C₃¹⁶⁺ as a symmetric line: a lower bound from the local energy of a Jastrow function, built term by term from a shortlist

Two electrons move around these fixed nuclei, with positions (x, y, z) in bohr:
  1: charge 6 at (0, 0, 0)
  2: charge 6 at (0, 0, 0.28)
  3: charge 6 at (0, 0, −0.28)
E is the ground-state energy. In atomic units, without the constant repulsion between the nuclei, H = −∇²/2 + V, where ∇ acts on the coordinates of both electrons, u is the distance between them, and V is 1/u plus the sum over electrons and nuclei of −(charge)/(distance). Write Δ for ∇².
A variational calculation with many Gaussians gives −117.371, a little above E (computed). The task is to prove a lower bound without a basis set.

Terms that are alike share a coefficient, and are written as sums:
  Σ is over all the nuclei
  Σ_A is over nucleus 1
  Σ_B is over nuclei 2 and 3
  Σ_K is over the pairs (1, 2) and (1, 3), 0.28 apart
  Σ_L is over the pair (2, 3), 0.56 apart
Inside a sum, a is an electron's distance from the first nucleus and b from the second. So |∇a| = 1 and Δa = 2/a, and c = ∇a·∇b is the cosine of the angle between the directions to the two nuclei. Also r² = x² + y² + z². A term for one electron stands for its sum over both.
Terms for both electrons depend on u and, inside a sum, on the electrons' distances a₁ and a₂ from the nucleus, on Hylleraas's coordinates s = a₁ + a₂ and t = a₁ − a₂, and on the scalar product h of their positions measured from it. In those terms p = a₁a₂, and c is instead h/p, the cosine of the angle between the electrons. Then
  |∇s|² = 2, |∇t|² = 2, |∇u|² = 2, |∇h|² = (s² + t²)/2, ∇s·∇t = 0, ∇s·∇u = s(1 − c)/u, ∇s·∇h = sc, ∇t·∇u = t(1 + c)/u, ∇t·∇h = −tc, ∇u·∇h = −u, Δs = 2s/p, Δt = −2t/p, Δu = 4/u, Δh = 0.

The local energy of φ = exp(−S) is
  W = Hφ/φ = V + ΔS/2 − |∇S|²/2.
For any state ψ, integration by parts gives ⟨ψ|H − W|ψ⟩ = ∫|∇ψ − ψ∇φ/φ|²/2 ≥ 0, so E ≥ inf W (Barta's inequality). Here S must be finite inside the region. It may have cusps, but no kink across a surface, which would add a delta function to W. W is concave in the coefficients of S, so optimizing them is a convex problem with one constraint for each configuration, and only a few constraints are active. Adding a multiple of f to S changes W at the rate Δf/2 − ∇S·∇f. It can raise the best bound by at most its coefficient times the sum of these rates, weighted by the active constraints' Lagrange multipliers. Limits are for ε → 0⁺. Where W diverges, the constraint is that its leading coefficient is not negative, and the rates are those of that coefficient. The rates use the printed coefficients. Multipliers and optimized values are only computed. The multipliers add up to 1, apart from those where W diverges, and negligible ones are left out. “Proved” means that W ≥ the bound was verified for all configurations by interval arithmetic on boxes, with 1/r as a coordinate far away, and with each pole bounded through its coefficient. In six dimensions that is costly, so only the last S is proved. To keep it affordable, the optimization holds the coefficient of each pole at a nucleus above 0.072, and that of 1/u above 0.15. The proved bound is rounded down, and the gaps and the final percentage come from the printed energies.

Start with S = α Σ_A(a) + β Σ_B(a), a product of orbitals on all the nuclei. W's poles at the nuclei must not be negative, so α ≥ 6 and β ≥ 6. But far away all the ∇a are parallel, so |∇S|² tends to at least 648, and the best bound is only −324. S needs each cusp only near its own nucleus.

The first new term comes from a scan of logarithms and reciprocals of sums over the nuclei, with constants sized from the charges and the variational calculation. Every candidate in turn is added, with all the coefficients roughly optimized, and one is picked by how much of the gap to the computed E it closes, with a penalty for its length. The other candidates shown are sampled afterwards, favouring those that gain, but leaving out any that beat it or nearly tie.

Round 1. About 40 candidates are tried for a term γf, including these:
  f = ln(2 Σ_A(exp(−5a)) + Σ_B(exp(−5a))).
  f = ln(Σ(1/(1 + a)⁴)), for which, with m for the sum, ∇m = Σ((−4/(1 + a)⁵)∇a), Δm = Σ(20/(1 + a)⁶ − 8/(a(1 + a)⁵)) and Δf = Δm/m − |∇m|²/m².
  f = ln(Σ(1/(1 + a))), for which, with m for the sum, ∇m = Σ((−1/(1 + a)²)∇a), Δm = Σ(2/(1 + a)³ − 2/(a(1 + a)²)) and Δf = Δm/m − |∇m|²/m².
  f = ln(1.5 Σ_A(exp(−12a)) + Σ_B(exp(−12a))).
With all the coefficients optimized again:
  f | best γ | bound
  ln(2 Σ_A(exp(−5a)) + Σ_B(exp(−5a))) | −1.7 | −120.6
  ln(Σ(1/(1 + a)⁴)) | −2.7 | −129.4
  ln(Σ(1/(1 + a))) | −26 | −134.5
  ln(1.5 Σ_A(exp(−12a)) + Σ_B(exp(−12a))) | −0.40 | −130.1
Keep ln(2 Σ_A(exp(−5a)) + Σ_B(exp(−5a))), so that S = α Σ_A(a) + β Σ_B(a) + γ ln(2 Σ_A(exp(−5a)) + Σ_B(exp(−5a))).
Refined further, the optimum has γ ≈ −1.69, β ≈ 0.905 and α ≈ −0.711, and before rounding gives inf W ≈ −120.7 (computed), which leaves a gap of 3.3 to the computed E.
At the optimum, the active constraints are:
  (1) electron 1 at (0.112, 0, −0.029), 0.12 from nucleus 1; electron 2 at (−0.128, 0, 0.266), 0.13 from nucleus 2; u ≈ 0.38: multiplier 1
  (2) electron 1 at (ε, 0, 0), on nucleus 1; electron 2 at (−0.2, 0, 1.6), 1.3 from nucleus 2; u ≈ 1.6: εW → α − 4.01γ − 6 (to three digits), multiplier 0.83

Later terms often gain nothing until others are there, so a larger search, which is not shown, first makes a shortlist. From about 220 simple terms, sized in the same way, it adds many to S, picking each to reduce the mean square of W's shortfall below a goal near the computed E. It then drops the least useful of them until nine are left, and repeats the adding and dropping twice more.
The later rounds go back to the S of round 1, and only decide in what order to add these terms, and when to stop. Each optimizes roughly with every unused one, then fully with the three that look best, and keeps the best of those. Their pairs are tried too, and the best pair is kept instead if it does clearly better and none of the three gains much alone. Only then are the pairs shown, without near-ties. A few other terms are drawn at random for comparison. They are never kept, and are left out if they nearly tie with the best of the three, or beat it.

Round 2. The shortlist has nine candidates for a term δf, and these look best:
  f = Σ(u²/(0.2 + s)³), Δf = Σ(12/(0.2 + s)³ − 12s(1 − c)/(0.2 + s)⁴ − 6su²/(p(0.2 + s)⁴) + 24u²/(0.2 + s)⁵).
  f = Σ(u/(1 + s)²), Δf = Σ(4/(u(1 + s)²) − 4s(1 − c)/(u(1 + s)³) − 4su/(p(1 + s)³) + 12u/(1 + s)⁴).
  f = Σ_L(1/(a + b)), Δf = Σ_L(−2/(a(a + b)²) − 2/(b(a + b)²) + 4(1 + c)/(a + b)³).
Another, for comparison:
  f = Σ_K(1/(a + b)), Δf = Σ_K(−2/(a(a + b)²) − 2/(b(a + b)²) + 4(1 + c)/(a + b)³).
With all the coefficients optimized again:
  f | rates at (1), (2) | weighted sum | best δ | bound
  Σ(u²/(0.2 + s)³) | −40, −0.72 | −41 | −0.010 | −120.4
  Σ(u/(1 + s)²) | −9.6, −0.18 | −9.7 | −0.065 | −120.2
  Σ_L(1/(a + b)) | 8.6, 0 | 8.6 | 0.097 | −120.0
  Σ_K(1/(a + b)) | 99, −26 | 77 | 0.011 | −120.3
Keep Σ_L(1/(a + b)), so that S = α Σ_A(a) + β Σ_B(a) + γ ln(2 Σ_A(exp(−5a)) + Σ_B(exp(−5a))) + δ Σ_L(1/(a + b)).
Refined further, the optimum has δ ≈ 0.0988, γ ≈ −1.69, β ≈ 1.09 and α ≈ −0.653, and before rounding gives inf W ≈ −119.98 (computed), which leaves a gap of 2.6.
At the optimum, the active constraints are:
  (1) electron 1 at (0.095, 0, −0.027), 0.099 from nucleus 1; electron 2 at (−0.153, 0, 0.318), 0.16 from nucleus 2; u ≈ 0.42: multiplier 0.84
  (2) electron 1 at (−0.04, 0, 0.2), 0.089 from nucleus 2; electron 2 at (0.04, 0, −0.2), 0.089 from nucleus 3; u ≈ 0.41: multiplier 0.16

Round 3. The shortlist has eight candidates for a term ηf, and these look best:
  f = Σ(u/(1 + s)²).
  f = Σ(u²/(0.2 + s)³).
  f = Σ_K((a − b)⁴), Δf = Σ_K(8(a − b)³/a − 8(a − b)³/b + 24(1 − c)(a − b)²).
Others, for comparison:
  f = Σ_B(t²u/(0.2 + s)²), Δf = Σ_B(4t²(2 + c)/(u(0.2 + s)²) + 4u/(0.2 + s)² − 4t²u/(p(0.2 + s)²) + 4st²(c − 1)/(u(0.2 + s)³) − 4st²u/(p(0.2 + s)³) + 12t²u/(0.2 + s)⁴).
  f = Σ_L(ln(0.03 + ab)), Δf = Σ_L(2a/(b(0.03 + ab)) + 2b/(a(0.03 + ab)) + 2c/(0.03 + ab) − a²/(0.03 + ab)² − b²/(0.03 + ab)² − 2abc/(0.03 + ab)²).
  f = Σ_B(u²/(1 + s + u)²), Δf = Σ_B(12/(1 + s + u)² − 8s(1 − c)/(1 + s + u)³ − 24u/(1 + s + u)³ − 4su²/(p(1 + s + u)³) + 12su(1 − c)/(1 + s + u)⁴ + 24u²/(1 + s + u)⁴).
  f = Σ_B(u²/(0.3 + s + u)²), Δf = Σ_B(12/(0.3 + s + u)² − 8s(1 − c)/(0.3 + s + u)³ − 24u/(0.3 + s + u)³ − 4su²/(p(0.3 + s + u)³) + 12su(1 − c)/(0.3 + s + u)⁴ + 24u²/(0.3 + s + u)⁴).
With all the coefficients optimized again:
  f | rates at (1), (2) | weighted sum | best η | bound
  Σ(u/(1 + s)²) | −10, −4.2 | −9.1 | −0.094 | −119.53
  Σ(u²/(0.2 + s)³) | −41, −25 | −38 | −0.0090 | −119.70
  Σ_K((a − b)⁴) | 0.49, 0.060 | 0.42 | 0.41 | −119.86
  Σ_B(t²u/(0.2 + s)²) | 1.28, −6.11 | 0.098 | no gain (meaning under about 1% of what is left to gain)
  Σ_L(ln(0.03 + ab)) | −27, 88 | −8.6 | −0.014 | −119.86
  Σ_B(u²/(1 + s + u)²) | −2.4, 0.15 | −2.0 | −0.22 | −119.63
  Σ_B(u²/(0.3 + s + u)²) | −4.8, −1.5 | −4.3 | −0.15 | −119.59
Keep Σ(u/(1 + s)²), so that S = α Σ_A(a) + β Σ_B(a) + γ ln(2 Σ_A(exp(−5a)) + Σ_B(exp(−5a))) + δ Σ_L(1/(a + b)) + η Σ(u/(1 + s)²).
Refined further, the optimum has η ≈ −0.0985, δ ≈ 0.0953, γ ≈ −1.68, β ≈ 1.09 and α ≈ −0.627, and before rounding gives inf W ≈ −119.53 (computed), which leaves a gap of 2.2.
At the optimum, the active constraints are:
  (1) electron 1 at (0.093, 0, −0.003), 0.093 from nucleus 1; electron 2 at (0.158, 0, 0.343), 0.17 from nucleus 2; u ≈ 0.35: multiplier 0.71
  (2) electron 1 at (0.07, 0, 0.2), 0.11 from nucleus 2; electron 2 at (0.08, 0, −0.2), 0.11 from nucleus 3; u ≈ 0.40: multiplier 0.29

Round 4. The shortlist has seven candidates for a term ζf, and these look best:
  f = Σ(u²/(0.2 + s)³).
  f = Σ_B(ln(0.05 + a)), Δf = Σ_B(2/(a(0.05 + a)) − 1/(0.05 + a)²).
  f = Σ(t²/(0.2 + u)²), Δf = Σ(4/(0.2 + u)² − 4t²/(p(0.2 + u)²) − 8t²(2 + c)/(u(0.2 + u)³) + 12t²/(0.2 + u)⁴).
Others, for comparison:
  f = Σ_B(ln(1 + s)), Δf = Σ_B(2s/(p(1 + s)) − 2/(1 + s)²).
  f = Σ_L((a − b)⁴), Δf = Σ_L(8(a − b)³/a − 8(a − b)³/b + 24(1 − c)(a − b)²).
With all the coefficients optimized again:
  f | rates at (1), (2) | weighted sum | best ζ | bound
  Σ(u²/(0.2 + s)³) | 20, 1.6 | 15 | 0.032 | −119.10
  Σ_B(ln(0.05 + a)) | −32, 46 | −9.4 | −0.017 | −119.40
  Σ(t²/(0.2 + u)²) | −22, −30 | −24 | −0.027 | −119.01
  Σ_B(ln(1 + s)) | −3.9, 8.0 | −0.45 | −0.54 | −119.31
  Σ_L((a − b)⁴) | −0.25, 2.4 | 0.52 | 0.19 | −119.47
Keep Σ(t²/(0.2 + u)²), so that S = α Σ_A(a) + β Σ_B(a) + γ ln(2 Σ_A(exp(−5a)) + Σ_B(exp(−5a))) + δ Σ_L(1/(a + b)) + η Σ(u/(1 + s)²) + ζ Σ(t²/(0.2 + u)²).
Refined further, the optimum has ζ ≈ −0.0268, η ≈ −0.143, δ ≈ 0.115, γ ≈ −1.65, β ≈ 1.15 and α ≈ −0.526, and before rounding gives inf W ≈ −119.01 (computed), which leaves a gap of 1.6.
At the optimum, the active constraints are:
  (1) electron 1 at (0.11, 0, −0.01), 0.11 from nucleus 1; electron 2 at (0.12, 0, 0.39), 0.16 from nucleus 2; u ≈ 0.40: multiplier 0.44
  (2) electron 1 at (−0.002, 0.056, 0.214), 0.087 from nucleus 2; electron 2 at (0.104, 0, 0.009), 0.10 from nucleus 1; u ≈ 0.24: multiplier 0.31
  (3) electron 1 at (−0.01, 0.11, 0), 0.11 from nucleus 1; electron 2 at (0.11, 0, 0), 0.11 from nucleus 1; u ≈ 0.16: multiplier 0.18
  (4) electron 1 at (0.14, 0, −0.32), 0.15 from nucleus 3; electron 2 at (0.14, 0, 0.32), 0.15 from nucleus 2; u ≈ 0.64: multiplier 0.07

Round 5. The shortlist has six candidates for a term κf, and these look best:
  f = Σ_B(ln(0.05 + a)).
  f = Σ_K((a − b)⁴).
  f = Σ(u²/(0.2 + s)³).
Others, for comparison:
  f = ln(0.7 Σ_A(exp(−12a)) + Σ_B(exp(−12a))).
  f = Σ_B(t²u/(0.3 + s)²), Δf = Σ_B(4t²(2 + c)/(u(0.3 + s)²) + 4u/(0.3 + s)² − 4t²u/(p(0.3 + s)²) + 4st²(c − 1)/(u(0.3 + s)³) − 4st²u/(p(0.3 + s)³) + 12t²u/(0.3 + s)⁴).
With all the coefficients optimized again:
  f | rates at (1), (2), (3), (4) | weighted sum | best κ | bound
  Σ_B(ln(0.05 + a)) | −39, 40, −6.6, −55 | −9.8 | −0.0044 | −118.98
  Σ_K((a − b)⁴) | 0.33, 0.60, 0.94, 0.089 | 0.51 | 0.38 | −118.87
  Σ(u²/(0.2 + s)³) | 9.9, 21, 14, 6.3 | 14 | 0.017 | −118.82
  ln(0.7 Σ_A(exp(−12a)) + Σ_B(exp(−12a))) | 35, −88, −9.5, 38 | −11 | −0.015 | −118.89
  Σ_B(t²u/(0.3 + s)²) | 2.2, 1.5, 0.80, −0.43 | 1.5 | no gain
Keep Σ(u²/(0.2 + s)³), so that S = α Σ_A(a) + β Σ_B(a) + γ ln(2 Σ_A(exp(−5a)) + Σ_B(exp(−5a))) + δ Σ_L(1/(a + b)) + η Σ(u/(1 + s)²) + ζ Σ(t²/(0.2 + u)²) + κ Σ(u²/(0.2 + s)³).
Refined further, the optimum has κ ≈ 0.0169, ζ ≈ −0.0238, η ≈ −0.234, δ ≈ 0.113, γ ≈ −1.66, β ≈ 1.13 and α ≈ −0.523, and before rounding gives inf W ≈ −118.82 (computed), which leaves a gap of 1.4.
At the optimum, the active constraints are:
  (1) electron 1 at (0.118, 0, −0.005), 0.12 from nucleus 1; electron 2 at (0.144, 0, 0.347), 0.16 from nucleus 2; u ≈ 0.35: multiplier 0.38
  (2) electron 1 at (−0.1, 0, 0), 0.10 from nucleus 1; electron 2 at (0.1, 0, 0), 0.10 from nucleus 1; u ≈ 0.20: multiplier 0.23
  (3) electron 1 at (0.001, 0.002, 0.209), 0.071 from nucleus 2; electron 2 at (0.106, 0, 0.005), 0.11 from nucleus 1; u ≈ 0.23: multiplier 0.2
  (4) electron 1 at (0.15, 0, −0.31), 0.15 from nucleus 3; electron 2 at (0.15, 0, 0.31), 0.15 from nucleus 2; u ≈ 0.62: multiplier 0.19

Round 6. The shortlist has five candidates for a term νf, and these look best:
  f = Σ_K((a − b)⁴).
  f = Σ_B(ln(0.05 + a)).
  f = Σ_K(b/(0.05 + a)), Δf = Σ_K(2/(b(0.05 + a)) − 2b/(a(0.05 + a)²) − 2c/(0.05 + a)² + 2b/(0.05 + a)³).
Others, for comparison:
  f = Σ_A(t²/(1 + s + u)), Δf = Σ_A(4/(1 + s + u) − 4t²/(p(1 + s + u)) − 4t²(2 + c)/(u(1 + s + u)²) − 2st²/(p(1 + s + u)²) + 4st²(1 − c)/(u(1 + s + u)³) + 8t²/(1 + s + u)³).
  f = z²/√(0.03 + r²), Δf = −7z²/((0.03 + r²)√(0.03 + r²)) + 3r²z²/((0.03 + r²)²√(0.03 + r²)) + 2/√(0.03 + r²).
  f = z²/(0.1 + r²)², Δf = 2/(0.1 + r²)² − 28z²/(0.1 + r²)³ + 24r²z²/(0.1 + r²)⁴.
With all the coefficients optimized again:
  f | rates at (1), (2), (3), (4) | weighted sum | best ν | bound
  Σ_K((a − b)⁴) | 0.46, 0.96, 0.61, 0.15 | 0.55 | 0.37 | −118.67
  Σ_B(ln(0.05 + a)) | −36, −3.4, 79, −53 | −8.7 | −0.0040 | −118.79
  Σ_K(b/(0.05 + a)) | 83, 140, 130, 18 | 93 | 0.00038 | −118.79
  Σ_A(t²/(1 + s + u)) | −0.81, 1.4, 1.5, 0.87 | 0.48 | 0.061 | −118.80
  z²/√(0.03 + r²) | −1.6, 10, 3.2, −9.7 | 0.49 | no gain
  z²/(0.1 + r²)² | 66, 170, −21, −35 | 53 | 0.0022 | −118.76
Keep Σ_K((a − b)⁴), so that S = α Σ_A(a) + β Σ_B(a) + γ ln(2 Σ_A(exp(−5a)) + Σ_B(exp(−5a))) + δ Σ_L(1/(a + b)) + η Σ(u/(1 + s)²) + ζ Σ(t²/(0.2 + u)²) + κ Σ(u²/(0.2 + s)³) + ν Σ_K((a − b)⁴).
Refined further, the optimum has ν ≈ 0.371, κ ≈ 0.0161, ζ ≈ −0.0258, η ≈ −0.234, δ ≈ 0.115, γ ≈ −1.68, β ≈ 1.13 and α ≈ −0.609, and before rounding gives inf W ≈ −118.67 (computed), which leaves a gap of 1.3.
At the optimum, the active constraints are:
  (1) electron 1 at (0.086, 0, 0.19), 0.12 from nucleus 2; electron 2 at (0.086, 0, −0.19), 0.12 from nucleus 3; u ≈ 0.38: multiplier 0.44
  (2) electron 1 at (0.16, 0, −0.35), 0.17 from nucleus 3; electron 2 at (0.16, 0, 0.35), 0.17 from nucleus 2; u ≈ 0.70: multiplier 0.28
  (3) electron 1 at (−0.1, 0, 0), 0.10 from nucleus 1; electron 2 at (0.1, 0, 0), 0.10 from nucleus 1; u ≈ 0.20: multiplier 0.13
  (4) electron 1 at (0.12, 0, 0), 0.12 from nucleus 1; electron 2 at (0.11, 0, 0.44), 0.19 from nucleus 2; u ≈ 0.44: multiplier 0.09
  (5) electron 1 at (0.05, 0.11, 0), 0.12 from nucleus 1; electron 2 at (0.12, 0, 0), 0.12 from nucleus 1; u ≈ 0.13: multiplier 0.06
  (6) electron 1 at (ε, 0, 0), on nucleus 1; electron 2 at (1/ε, 0, 0.1/ε), far away: εW → α − 4.01γ − 0.176ν − 6 (to three digits), multiplier 1.2

Round 7. The shortlist has four candidates for a term τf, and these look best:
  f = Σ_B(ln(0.05 + a)).
  f = ln(0.5 Σ_A(exp(−8a)) + Σ_B(exp(−8a))).
  f = Σ_K(b/(0.05 + a)).
Another, for comparison:
  f = Σ_A(u²/(1 + s)²), Δf = Σ_A(12/(1 + s)² − 8s(1 − c)/(1 + s)³ − 4su²/(p(1 + s)³) + 12u²/(1 + s)⁴).
With all the coefficients optimized again:
  f | rates at (1), (2), (3), (4), (5), (6) | weighted sum | best τ | bound
  Σ_B(ln(0.05 + a)) | 30, −64, −3.3, −42, −9.4, 0 | −9.5 | −0.0067 | −118.62
  ln(0.5 Σ_A(exp(−8a)) + Σ_B(exp(−8a))) | −43, 53, −5.7, 45, 15, −5.6 | −6.6 | −0.014 | −118.62
  Σ_K(b/(0.05 + a)) | 70, 11, 140, 78, 140, −220 | −200 | −0.00054 | −118.61
  Σ_A(u²/(1 + s)²) | 0.73, −2.1, −0.61, −0.23, 2.4, 0 | −0.22 | −0.12 | −118.65
Some pairs, as τf + ξg:
  f | g | best τ, ξ | bound
  ln(0.5 Σ_A(exp(−8a)) + Σ_B(exp(−8a))) | Σ_B(ln(0.05 + a)) | −0.011, −0.0029 | −118.60
  Σ_K(b/(0.05 + a)) | ln(0.5 Σ_A(exp(−8a)) + Σ_B(exp(−8a))) | −0.00036, −0.0099 | −118.60
  Σ_K(b/(0.05 + a)) | Σ_B(ln(0.05 + a)) | −0.00068, −0.0077 | −118.55
Keep Σ_K(b/(0.05 + a)) and Σ_B(ln(0.05 + a)), so that S = α Σ_A(a) + β Σ_B(a) + γ ln(2 Σ_A(exp(−5a)) + Σ_B(exp(−5a))) + δ Σ_L(1/(a + b)) + η Σ(u/(1 + s)²) + ζ Σ(t²/(0.2 + u)²) + κ Σ(u²/(0.2 + s)³) + ν Σ_K((a − b)⁴) + τ Σ_K(b/(0.05 + a)) + ξ Σ_B(ln(0.05 + a)).
Refined further, the optimum has ξ ≈ −0.00754, τ ≈ −0.000683, ν ≈ 0.838, κ ≈ 0.0147, ζ ≈ −0.025, η ≈ −0.234, δ ≈ 0.0963, γ ≈ −1.69, β ≈ 1.16 and α ≈ −0.728, and before rounding gives inf W ≈ −118.55 (computed), which leaves a gap of 1.2.
At the optimum, the active constraints with the largest multipliers, apart from those where W diverges, are:
  (1) electron 1 at (0.115, 0, 0.171), 0.16 from nucleus 2; electron 2 at (0.115, 0, −0.171), 0.16 from nucleus 3; u ≈ 0.34: multiplier 0.51
  (2) electron 1 at (0.11, 0, 0.01), 0.11 from nucleus 1; electron 2 at (0.06, 0, 0.46), 0.19 from nucleus 2; u ≈ 0.45: multiplier 0.2
  (3) electron 1 at (−0.083, 0, 0), 0.083 from nucleus 1; electron 2 at (0.083, 0, 0), 0.083 from nucleus 1; u ≈ 0.17: multiplier 0.16
  (4) electron 1 at (0, 0, −0.46), 0.18 from nucleus 3; electron 2 at (0, 0, 0.46), 0.18 from nucleus 2; u ≈ 0.92: multiplier 0.09

Round 8. The shortlist has two candidates for a term θf:
  f = Σ_L(1/(0.03 + ab)), Δf = Σ_L(−2a/(b(0.03 + ab)²) − 2b/(a(0.03 + ab)²) − 2c/(0.03 + ab)² + 2a²/(0.03 + ab)³ + 2b²/(0.03 + ab)³ + 4abc/(0.03 + ab)³).
  f = ln(0.5 Σ_A(exp(−8a)) + Σ_B(exp(−8a))).
Others, for comparison:
  f = Σ_A(h/(0.2 + s)³), Δf = Σ_A(−6hs/(p(0.2 + s)⁴) − 6sc/(0.2 + s)⁴ + 24h/(0.2 + s)⁵).
  f = Σ_A(ln(0.01 + a²)), Δf = Σ_A(6/(0.01 + a²) − 4a²/(0.01 + a²)²).
With all the coefficients optimized again:
  f | best θ | bound
  Σ_L(1/(0.03 + ab)) | −0.0030 | −118.20
  ln(0.5 Σ_A(exp(−8a)) + Σ_B(exp(−8a))) | no gain
  Σ_A(h/(0.2 + s)³) | 0.019 | −118.48
  Σ_A(ln(0.01 + a²)) | no gain
Keep Σ_L(1/(0.03 + ab)), so that S = α Σ_A(a) + β Σ_B(a) + γ ln(2 Σ_A(exp(−5a)) + Σ_B(exp(−5a))) + δ Σ_L(1/(a + b)) + η Σ(u/(1 + s)²) + ζ Σ(t²/(0.2 + u)²) + κ Σ(u²/(0.2 + s)³) + ν Σ_K((a − b)⁴) + τ Σ_K(b/(0.05 + a)) + ξ Σ_B(ln(0.05 + a)) + θ Σ_L(1/(0.03 + ab)).
Refined further, the optimum has θ ≈ −0.00297, ξ ≈ −0.11, τ ≈ −0.00125, ν ≈ 1.12, κ ≈ 0.014, ζ ≈ −0.0292, η ≈ −0.216, δ ≈ 0.0507, γ ≈ −1.74, β ≈ 1.35 and α ≈ −0.976, and before rounding gives inf W ≈ −118.2 (computed), which leaves a gap of 0.83.
The search went on, but no later round gained much, so the rest of the shortlist is left unused.

With the coefficients rounded one at a time, optimizing the rest again, and with room left for the interval arithmetic,
  S = −0.977 Σ_A(a) + 1.34 Σ_B(a) − 1.74 ln(2 Σ_A(exp(−5a)) + Σ_B(exp(−5a))) + 0.05 Σ_L(1/(a + b)) − 0.22 Σ(u/(1 + s)²) − 0.03 Σ(t²/(0.2 + u)²) + 0.015 Σ(u²/(0.2 + s)³) + 1.1 Σ_K((a − b)⁴) − 0.0012 Σ_K(b/(0.05 + a)) − 0.11 Σ_B(ln(0.05 + a)) − 0.003 Σ_L(1/(0.03 + ab))
is proved to give E ≥ −118.29. Without the electrons' repulsion the energy would be −121.55 (computed), so the bound recovers about 78% of what the repulsion adds.